First hole band in a continuum model of twisted bilayer MoSe₂ at 1.5°

Take a moiré period of 12.6 nm and a mass of 0.6 mₑ, rounded so that a wave p = (h, j), in reciprocal vectors 60° apart, costs 21|p|² = 21(h² + hj + j²) meV. Summing over g = (1, 0), (−1, 1), (0, −1), and with illustrative couplings, one valley's holes see −10 Σ cos(g·r + 90°) in layer 1 and −10 Σ cos(g·r − 90°) in layer 2. Tunnelling out of layer 2 multiplies by −18 Σ exp(iq·r), over q = (−1/3, −1/3), (2/3, −1/3), (−1/3, 2/3). Bloch vector k has p = k + G + K in layer 1 and k + G − K in layer 2, with K = (1/3, 1/3). G is any reciprocal vector. With bands E₁(k) ≤ E₂(k) ≤ …, bound the first one's width W and the gap Δ = min E₂ − max E₁, and test whether the band is topological.

Bounds not marked as approximate are rounded outwards (lower ones down, upper ones up), scaled squared distances up and margins down. Percentages and bounds on W and Δ come from the printed numbers.

The potential is at least −26 and the tunnelling at most 54 in norm, so H ≥ 21|p|² − 80. Using that on the waves beyond a cutoff, in the Schur complement, gives a lower matrix to set against Ritz's. At Γ and ±K, combine each wave with its turns by 120°, which takes (1, 0) to (−1, 1), and by 240°, weighted by 1, ωᵐ and ω²ᵐ, with ω = exp(2πi/3). H conserves this rotation index m, and the waves with |p|² ≤ 1/3 give these small matrices:

k | m | layer: diagonal entry | size of coupling | lowest level ≤ | with more waves
Γ | 0 | 1: 7 − 10 cos 90° = 7; 2: 7 − 10 cos 90° = 7 | 36 | −29.000 | [−35.280, −35.279]
Γ | 1 | 1: 7 − 10 cos 210° ≈ 15.6603; 2: 7 − 10 cos 210° ≈ 15.6603 | 18 | −2.339 | [−19.804, −19.803]
Γ | 2 | 1: 7 − 10 cos 330° ≈ −1.660; 2: 7 − 10 cos 330° ≈ −1.660 | 18 | −19.660 | [−22.936, −22.935]
K | 0 | 1: 7 − 10 cos 90° = 7; 2: 0 | 18√3 | −27.872 | [−36.038, −36.037]
K | 1 | 1: 7 − 10 cos 330° ≈ −1.660 | – | −1.660 | [−19.632, −19.631]
K | 2 | 1: 7 − 10 cos 210° ≈ 15.6603 | – | 15.661 | [−17.797, −17.796]

Inversion with the layers swapped gives −K the levels of K, with the same m. In the whole zone |k| ≤ 1/√3, and one lower matrix serves for all levels below −18 if the omitted waves lie higher:

waves | omitted waves at least | upper − lower for E₁ and E₂ at the corners
24 | 21(√(13/3) − 1/√3)² − 80 ≈ −32 | no bound
42 | 21(√(19/3) − 1/√3)² − 80 ≈ −1 | up to about 0.47
72 | 21(√(31/3) − 1/√3)² − 80 ≈ 66 | up to about 0.00053

The symmetry k → −k, the rotations and a mirror with complex conjugation leave 1/12 of the zone, a triangle with corners Γ = (0, 0), M = (1/2, 0) and K = (1/3, 1/3). Cut it into cells, and let μ ≤ E₁ be the lower matrix's least eigenvalue. For any point c, μ − 21|k − c|² is concave in k, so its least value at the corners bounds the whole cell. With rounded entries, four triangles give E₁ ≥ −36.459:

corners | μ there | c | 21 × squared distance to c | least difference
Γ, (1/4, 0), (1/6, 1/6) | −35.280, −35.640, −35.723 | (0.11, 0.1) | 0.696, 0.328, 0.241 | −35.976
(1/6, 1/6), (1/3, 1/12), K | −35.723, −35.884, −36.038 | (0.28, 0.25) | 0.614, 0.457, 0.299 | −36.341
(1/4, 0), M, (1/6, 1/6) | −35.640, −35.960, −35.723 | (0.36, 0.07) | 0.519, 0.309, 0.589 | −36.312
(1/3, 1/12), M, K | −35.884, −35.960, −36.038 | (0.41, 0.17) | 0.421, 0.456, 0.421 | −36.459

From above, freeze each cell's lowest state at its centre. Its energy is convex in k, so the corners prove E₁ ≤ −34.841:

corners | frozen state's energy there
Γ, (1/4, 0), (1/12, 1/12) | −34.841, −35.249, −35.359
(1/12, 1/12), (1/4, 0), (1/6, 1/6) | −35.261, −35.463, −35.566
(1/6, 1/6), M, K | −35.238, −35.376, −35.517
(1/4, 0), M, (1/6, 1/6) | −35.459, −35.449, −35.356

E₂ is bounded from below like E₁, after adding to the lower matrix a large multiple of the projector on the centre's lowest state, which has rank one. Conversely, E₁ ≤ −36.03709 at K, E₁ ≥ −35.27940 at Γ and E₂ ≤ −22.93594 at Γ, so Δ ≤ 12.34346 and W ≥ 0.75769. The slack is the distance to that, as a share of it. Now bisect the worst cell repeatedly, each half keeping its parent's bound if that is better. Here the corner values and distances aren't rounded.

triangles, at most | min E₁ ≥ | max E₁ ≤ | min E₂ ≥ | W ≤ | slack | time
4 | −36.437 | −34.841 | −23.173 | 1.596 | 111% | 0.2 s
16 | −36.059 | −35.277 | −22.937 | 0.782 | 3.2% | 0.8 s
64 | −36.03723 | −35.27938 | −22.93605 | 0.75785 | 0.021% | 2.2 s

So 0.75769 ≤ W ≤ 0.75785 and 12.34333 ≤ Δ ≤ 12.34346 meV. The band is isolated, with Δ/W ≥ 16, and has m = 0, 0 and 0 at Γ, K and −K. Up to sign, their sum is the Chern number modulo 3, so that is a multiple of 3, perhaps zero.

As the phase varies from its 90°, these are the lowest state's m and the least margin by which it lies below the next:

phase | Γ | K | −K
10° | 0, by 26 | 0, by 27 | 0, by 27
40° | 0, by 23 | 0, by 25 | 0, by 25
70° | 0, by 17 | 0, by 20 | 0, by 20
100° | 0, by 9.5 | 0, by 14 | 0, by 14
130° | 0, by 2.8 | 0, by 9.4 | 0, by 9.4
160° | 0, by 0.49 | 0, by 8.6 | 0, by 8.6